A moment hierarchy for spins 1/2 on a ring of 9 with a dangling site on each vertex

All 18 sites have spin s = 1/2. H = Σ J Sᵢ·Sⱼ over 18 bonds:
J = 1 on the path 1–2–…–9, 1–9, 1–10, 2–11, 3–12, 4–13, 5–14, 6–15, 7–16, 8–17, 9–18
It has 262,144 states and 18 site symmetries. Enclose its ground-state energy E₀.

Bounds are rounded outwards (lower ones down, upper ones up). Gaps and percentages come from the printed bounds.

Luttinger–Tisza. As a matrix, J + diag(μ) ⪰ 0 for μ = 2.88 on {1…9} and 1 on {10…18}. Then H + ½Σ μSᵢ² is a sum of squares, and E₀ ≥ −½Σ μ s(s+1) = −½(9×2.88×0.75 + 9×1×0.75) ≥ −13.0950. With s² instead, unentangled states have ⟨H⟩ ≥ −4.3650.

Or split H into solvable pieces and their symmetry images, and add up the minima. S(A) sums the spins on the sites A:
  0.5 S₁·S(2,10) ≥ −0.5×(1/2)×(1 + 1) = −0.5 [18 images]
Pairs in several pieces get their full J: 2×0.5 = 1 on 1–2, 1–10 (and pairs equivalent by symmetry). So E₀ ≥ −18×0.5 = −9. Luttinger–Tisza's optimum would make 0.5 S₁·S(2,10) ≈ −0.73, below its minimum.

Singlets on 1–10, 2–11, 3–12, 4–13, 5–14, 6–15, 7–16, 8–17, 9–18 give E₀ ≤ −9×0.75 = −6.75.

Matrix-product states of spin 0 keeping 10, 30 and 100 multiplets (0.7 s) certify E₀ ≤ −7.7341, −7.73458 and −7.73458. From below, minimize ⟨H⟩ over moments that obey ⟨O†O⟩ ≥ 0 for O in a growing span of operators, and two commutator conditions that any ground state meets. Quadratics are Sᵢ·Sⱼ, Sᵢ×Sⱼ and the symmetric traceless tensors SᵢᵃSⱼᵇ. Gaps are relative to the best trial energy, −7.73458:
  the identity and the 18 spins, which is Luttinger–Tisza with the best μ (13 moments, <0.1 s): E₀ ≥ −13.0930, gap 69%
  + quadratics on the 18 bonds (45 moments, <0.1 s): E₀ ≥ −7.8024, gap 0.88%
  + quadratics on 45 pairs within distance 2 (158 moments, 0.2 s): E₀ ≥ −7.7876, gap 0.69%
  + quadratics on all 153 pairs (569 moments, 1 s): E₀ ≥ −7.7555, gap 0.27%
  + ⟨[H, Sᵢ·Sⱼ×Sₖ]⟩ = 0 (569 moments, 1 s): E₀ ≥ −7.7503, gap 0.20%
  + ⟨[O†, [H, O]]⟩ ≥ 0 (569 moments, 3 s): E₀ ≥ −7.7446, gap 0.13%
  + Sᵢ(Sⱼ·Sₖ) and Sᵢ·Sⱼ×Sₖ on connected sites (777 moments, 4 s): E₀ ≥ −7.73543, gap 0.011%
So −0.429747 ≤ E₀/18 ≤ −0.429698. Entanglement gains at least −4.365 + 7.73458 = 3.36958, and the enclosure's width, 0.00085, is 0.025% of that.

The quadratics gain 5.3375 in reaching −7.7555. That bound falls to −7.7743 (under 1% of the gain lost) without Sᵢ·Sⱼ, falls to −7.7633 (under 1% of the gain lost) without Sᵢ×Sⱼ and falls to −7.7582 (under 1% of the gain lost) without the tensors.

Uncertified mean ⟨Sᵢ·Sⱼ⟩ in the last relaxation (trial state in brackets), for 117 of the 153 pairs:
  distance 1: −0.222 (−0.222) on 9 pairs like 1–2, −0.637 (−0.638) on 9 pairs like 1–10
  distance 2: 0.068 (0.066) on 9 pairs like 1–3, 0.168 (0.168) on 18 pairs like 1–11
  distance 3: −0.027 (−0.025) on 9 pairs like 1–4, −0.071 (−0.069) on 18 pairs like 1–12, −0.221 (−0.221) on 9 pairs like 10–11
  distance 4: 0.007 (0.007) on 9 pairs like 1–5
  distance 5: −0.008 (−0.007) on 18 pairs like 1–14
  distance 6: 0.009 (0.008) on 9 pairs like 10–14
The pieces' gap of 16% arises as the trial state's unrounded correlations give 0.5 S₁·S(2,10) ≈ −0.43 against −0.5.

With ⟨H⟩ at most the trial energy, quadratics and commutators certify that in any ground state ⟨Sᵢ·Sⱼ⟩, averaged over the 9 pairs like 1–2, is in [−0.232, −0.214], out of [−0.75, 0.25]. Likewise S(S+1) ≤ 0.2, so the total spin is 0.